Certifying the spin gap of a C₁₂H₁₂ anion with one square in the Hubbard model

The neutral parent is C₁₂H₁₂, with the SMILES [CH2]C(=C)C(=C)C=C([CH2])C1=CC=C1. Its 12 carbons, numbered in that order, have one π orbital each, and the 12 bonds are 1–2–3, 4–5, 6–7–8, 9–10–11–12, 2–4, 4–6, 7–9 and 9–12. The Hamiltonian is H = −t Σ hᵢⱼ + U Σ nᵢ↑nᵢ↓, where hᵢⱼ = Σσ (c†ᵢσ cⱼσ + h.c.) hops along a bond. Here t = 1 and U = 3, so energies are in units of t.

For 13 π electrons in this finite lattice model, E(S) is the lowest energy with total spin S. Which spin lies lowest, and by how much?

Bounds are rounded outwards (lower ones down, upper ones up). Gaps and ratios come from the rounded numbers.

The Hückel levels are ±2.288, ±2, ±1.414, ±0.874 and 0 (four times), so 13 free electrons leave an open shell, with five in the four orbitals at 0. The table has the first four of the six possible spins.

S | multiplets | free electrons | E(S) ≤ (Lanczos vector)
1/2 | 339,768 | −13.15 | −5.367
3/2 | 283,140 | −13.15 | −5.266
5/2 | 94,380 | −12.28 | −4.882
7/2 | 13,728 | −9.99 | −3.653

The trial states suggest Δ = E(3/2) − E(1/2) ≈ 0.101, but a positive lower bound on Δ needs a lower bound on E(3/2) above −5.367. We minimize ⟨H⟩ over moments for which ⟨A†B⟩ is a positive semidefinite matrix, and verify the dual solution in interval arithmetic. The sector enters as ⟨A†Z⟩ = 0 for Z = Σnᵢ − 13 and the total Sᶻ − S and S⁺, which annihilate a multiplet's top state. Moments are averaged over the four permutations of the atoms that preserve H. Rung 0 draws A and B from 1, cᵢσ, nᵢ, nᵢ↑nᵢ↓, cᵢ↑cᵢ↓ and the spins Sᵢ, and each later rung adds a family, all together with adjoints, spin-rotated images and i ↔ j.

rung | added | moments | seconds | E(1/2) ≥ | E(3/2) ≥ | Δ ≥ | Δ ≤
0 | – | 635 and 635 | 1 | −10.153 | −10.153 | −4.786 | 4.887
1 | nᵢ↓cᵢ↑ on the 12 atoms | 913 and 913 | 1.3 | −6.671 | −6.377 | −1.010 | 1.405
2 | Sᶻᵢcⱼ↑ + S⁻ᵢcⱼ↓ on the 12 bonds | 1840 and 1840 | 8.1 | −6.001 | −5.816 | −0.449 | 0.735
3 | Sᶻᵢcₖ↑ + S⁻ᵢcₖ↓ on the 14 pairs i, k two bonds apart | 3743 and 3743 | 42 | −5.684 | −5.611 | −0.244 | 0.418

No rung proves Δ > 0: the last leaves 0.345 between the bounds on E(3/2), which is 3.4 times the expected gap. The differences of each rung's two lower bounds, 0.294, 0.185 and 0.073 from rung 1 on, are only estimates. At rung 2, a rotation-invariant mixture with only ⟨S²⟩ ≥ 15/4 has 933 moments and gives E(3/2) ≥ −6.022, a loss of 0.206. Keeping Sᶻ = 3/2 but dropping the condition on S⁺ gives −5.816, with no loss at these digits.

Some uncertified moments at rung 3, beside the symmetry-averaged trial states', are:

moment | S = 1/2, optimum | S = 1/2, trial | S = 3/2, optimum | S = 3/2, trial
⟨Sᶻ₁⟩ | 0.115 | 0.300 | 0.252 | 0.296
⟨Sᶻ₂⟩ | −0.024 | −0.087 | −0.045 | −0.080
⟨Sᶻ₄⟩ | −0.003 | 0.013 | −0.007 | −0.022
⟨Sᶻ₅⟩ | 0.051 | −0.035 | 0.173 | 0.122
⟨Sᶻ₆⟩ | 0.036 | −0.005 | 0.118 | 0.120
⟨Sᶻ₇⟩ | −0.008 | −0.003 | −0.022 | −0.031
⟨Sᶻ₈⟩ | 0.083 | 0.024 | 0.259 | 0.353
⟨Sᶻ₉⟩ | −0.003 | 0.006 | 0.059 | −0.028
⟨h₁₂⟩ | 1.100 | 1.108 | 1.082 | 1.110
⟨h₂₄⟩ | 0.735 | 0.678 | 0.760 | 0.655
⟨h₄₅⟩ | 1.164 | 1.231 | 1.133 | 1.215
⟨h₄₆⟩ | 1.018 | 1.018 | 1.009 | 0.994
⟨h₆₇⟩ | 0.973 | 1.028 | 0.967 | 1.013
⟨h₇₈⟩ | 1.085 | 1.134 | 1.040 | 0.934
⟨h₇₉⟩ | 0.892 | 0.784 | 0.929 | 0.997
⟨h₉,₁₀⟩ | 0.822 | 0.821 | 0.809 | 0.784
electrons per orbital at −1.414 | 1.909 | 1.882 | 1.908 | 1.889
electrons per orbital at −0.874 | 1.861 | 1.835 | 1.850 | 1.813
electrons per orbital at 0.000 | 1.163 | 1.197 | 1.145 | 1.196
electrons per orbital at 0.874 | 0.322 | 0.287 | 0.386 | 0.303
electrons per orbital at 1.414 | 0.181 | 0.168 | 0.194 | 0.173

For other values of U the first rungs give these lower bounds on Δ.

U | E(1/2) ≤ | E(3/2) ≤ | difference | rung 1 | rung 2
1 | −10.149 | −10.129 | 0.020 | −0.263 | −0.129
2 | −7.578 | −7.515 | 0.063 | −0.677 | −0.301
4 | −3.434 | −3.314 | 0.120 | −1.265 | −0.573
8 | 2.681 | 2.773 | 0.092 | −1.781 | −0.816
16 | 12.147 | 12.196 | 0.049 | −2.022 | −0.918